The fourth gap of the optical superlattice 5 cos 2x + 4 cos 4x + 8 cos 6x

An atom on the infinite line has H = −d²/dx² + V with V = 5 cos 2x + 4 cos 4x + 8 cos 6x, of period π, in recoil units. Bound the gap between bands 4 and 5.

Bounds are rounded outwards (lower ones down, upper ones up). Percentages, and bounds on the gap for this V, come from the printed numbers.

V is even, so by Floquet theory gap n lies between the levels aₙ and bₙ that grow out of cos nx and sin nx. Here they are a₄ and b₄, of period π. Subdividing the period proves V ≥ v = −9.01, against −17 from the amplitudes alone.

a₄ is the third level among 1, cos 2x, cos 4x, …, where
V × 1 = 5 cos 2x + 4 cos 4x + 8 cos 6x
V cos 2x = 2.5 + 2 cos 2x + 6.5 cos 4x + 2 cos 6x + 4 cos 8x
V cos 4x = 2 + 6.5 cos 2x + 2.5 cos 6x + 2 cos 8x + 4 cos 10x
V cos 6x = 4 + 2 cos 2x + 2.5 cos 4x + 2.5 cos 8x + 2 cos 10x + 4 cos 12x
V cos 8x = 4 cos 2x + 2 cos 4x + 2.5 cos 6x + 2.5 cos 10x + 2 cos 12x + 4 cos 14x
Twice the mean of f(H − E)g, for f and g up to cos 8x, is the matrix

  [−2E, 5, 4, 8, 0]
  [5, 6 − E, 6.5, 2, 4]
  [4, 6.5, 16 − E, 2.5, 2]
  [8, 2, 2.5, 36 − E, 2.5]
  [0, 4, 2, 2.5, 64 − E]

At E = 18.89 its pivots in Gaussian elimination (exact in sign) are −37.8, −12.2, 1.57, 3.01 and −1.51. As three are negative, min–max gives a₄ < 18.89. On the omitted waves H − E ≥ q² + v − E, where q ≥ 10 is the wave number. So the Schur complement is at least the matrix minus Σ uuᵀ/(q² + v − E), with u each wave's column of couplings. For the lower bound take E = 18.76:

omitted | u | denominator
cos 10x | (0, 0, 4, 2, 2.5) | 100 − 9.01 − 18.76 = 72.23
cos 12x | (0, 0, 0, 4, 2) | 144 − 9.01 − 18.76 = 116.23
cos 14x | (0, 0, 0, 0, 4) | 196 − 9.01 − 18.76 = 168.23

The entries that change are
(3, 3): −2.76 − 16/72.23 ≈ −2.981515
(3, 4): 2.5 − 8/72.23 ≈ 2.389243
(3, 5): 2 − 10/72.23 ≈ 1.861553
(4, 4): 17.24 − 4/72.23 − 16/116.23 ≈ 17.046963
(4, 5): 2.5 − 5/72.23 − 8/116.23 ≈ 2.361948
(5, 5): 45.24 − 6.25/72.23 − 4/116.23 − 16/168.23 ≈ 45.023948

The pivots become −37.5, −12.1, 1.53, 3.08 and 0.234. As only two are negative, a₄ ≥ 18.76.

b₄ is the second level among sin 2x, sin 4x, sin 6x, …, where
V sin 2x = −2 sin 2x − 1.5 sin 4x + 2 sin 6x + 4 sin 8x
V sin 4x = −1.5 sin 2x + 2.5 sin 6x + 2 sin 8x + 4 sin 10x
V sin 6x = 2 sin 2x + 2.5 sin 4x + 2.5 sin 8x + 2 sin 10x + 4 sin 12x
V sin 8x = 4 sin 2x + 2 sin 4x + 2.5 sin 6x + 2.5 sin 10x + 2 sin 12x + 4 sin 14x
V sin 10x = 4 sin 4x + 2 sin 6x + 2.5 sin 8x + 2.5 sin 12x + 2 sin 14x + 4 sin 16x
Up to sin 10x the matrix is

  [2 − E, −1.5, 2, 4, 0]
  [−1.5, 16 − E, 2.5, 2, 4]
  [2, 2.5, 36 − E, 2.5, 2]
  [4, 2, 2.5, 64 − E, 2.5]
  [0, 4, 2, 2.5, 100 − E]

At E = 15.72 its pivots are −13.7, 0.444, 8.85, 41.2 and −2.35. As two are negative, b₄ < 15.72. For the lower bound take E = 15.71:

omitted | u | denominator
sin 12x | (0, 0, 4, 2, 2.5) | 144 − 9.01 − 15.71 = 119.28
sin 14x | (0, 0, 0, 4, 2) | 196 − 9.01 − 15.71 = 171.28
sin 16x | (0, 0, 0, 0, 4) | 256 − 9.01 − 15.71 = 231.28

The entries that change are
(3, 3): 20.29 − 16/119.28 ≈ 20.156
(3, 4): 2.5 − 8/119.28 ≈ 2.433
(3, 5): 2 − 10/119.28 ≈ 1.916
(4, 4): 48.29 − 4/119.28 − 16/171.28 ≈ 48.163
(4, 5): 2.5 − 5/119.28 − 8/171.28 ≈ 2.411
(5, 5): 84.29 − 6.25/119.28 − 4/171.28 − 16/231.28 ≈ 84.145

The pivots become −13.7, 0.454, 8.99, 41.4 and 1.36. As only one is negative, b₄ ≥ 15.71.

So 3.04 ≤ a₄ − b₄ ≤ 3.18. With other numbers of waves in each sector:

waves | b₄ | a₄ | uncertainty/gap | time
3 | [15.68, 15.91] | [17.8, 20.1] | 83% | 2 ms
4 | [15.69, 15.88] | [18.70, 19.07] | 18% | 2 ms
5 | [15.7126, 15.7157] | [18.76, 18.89] | 4.4% | 2 ms
6 | [15.71288, 15.71318] | [18.771, 18.783] | 0.40% | 2 ms
7 | [15.71289, 15.71302] | [18.77251, 18.77313] | 0.025% | 2 ms
8 | [15.7129022, 15.7129039] | [18.772543, 18.772614] | 0.0024% | 2 ms
9 | [15.71290232, 15.71290241] | [18.7725456, 18.7725508] | 0.00017% | 2 ms

The gap therefore lies in [3.05964319, 3.05964848]. Against a₄ ≈ 18.77255, the upper bound from five waves, 18.88402, is 0.11147 too high and the lower one, 18.76092, is 0.01163 too low. Using the smallest denominator throughout would leave it 0.01709 too low. Aronszajn's projection of V − v on the same waves leaves it 0.00600 too low.

Perturbatively, a₄ − b₄ is about twice the amplitude for scattering from wave number −4 to 4. Keeping only forward steps:
−4 → −2 → 0 → 2 → 4: 2.5×2.5×2.5×2.5/(12×16×12) ≈ 0.0170
−4 → −2 → 0 → 4: 2.5×2.5×2/(12×16) ≈ 0.0651
−4 → −2 → 2 → 4: 2.5×2×2.5/(12×12) ≈ 0.0868
−4 → −2 → 4: 2.5×4/12 ≈ 0.833
−4 → 0 → 2 → 4: 2×2.5×2.5/(16×12) ≈ 0.0651
−4 → 0 → 4: 2×2/16 ≈ 0.250
−4 → 2 → 4: 4×2.5/12 ≈ 0.833
Twice their sum is about 4.30, which is 1.41 times the true value.

Changing one amplitude:

amplitude of cos 6x | a₄ − b₄
−8 | [−1.67, −1.66]
0 | [0.880, 0.881]
4 | [2.14, 2.15]
8 | [3.05, 3.06]
16 | [3.86, 3.87]
24 | [3.96, 3.97]

The change of sign proves that gap 4 closes for some amplitude between −8 and 0.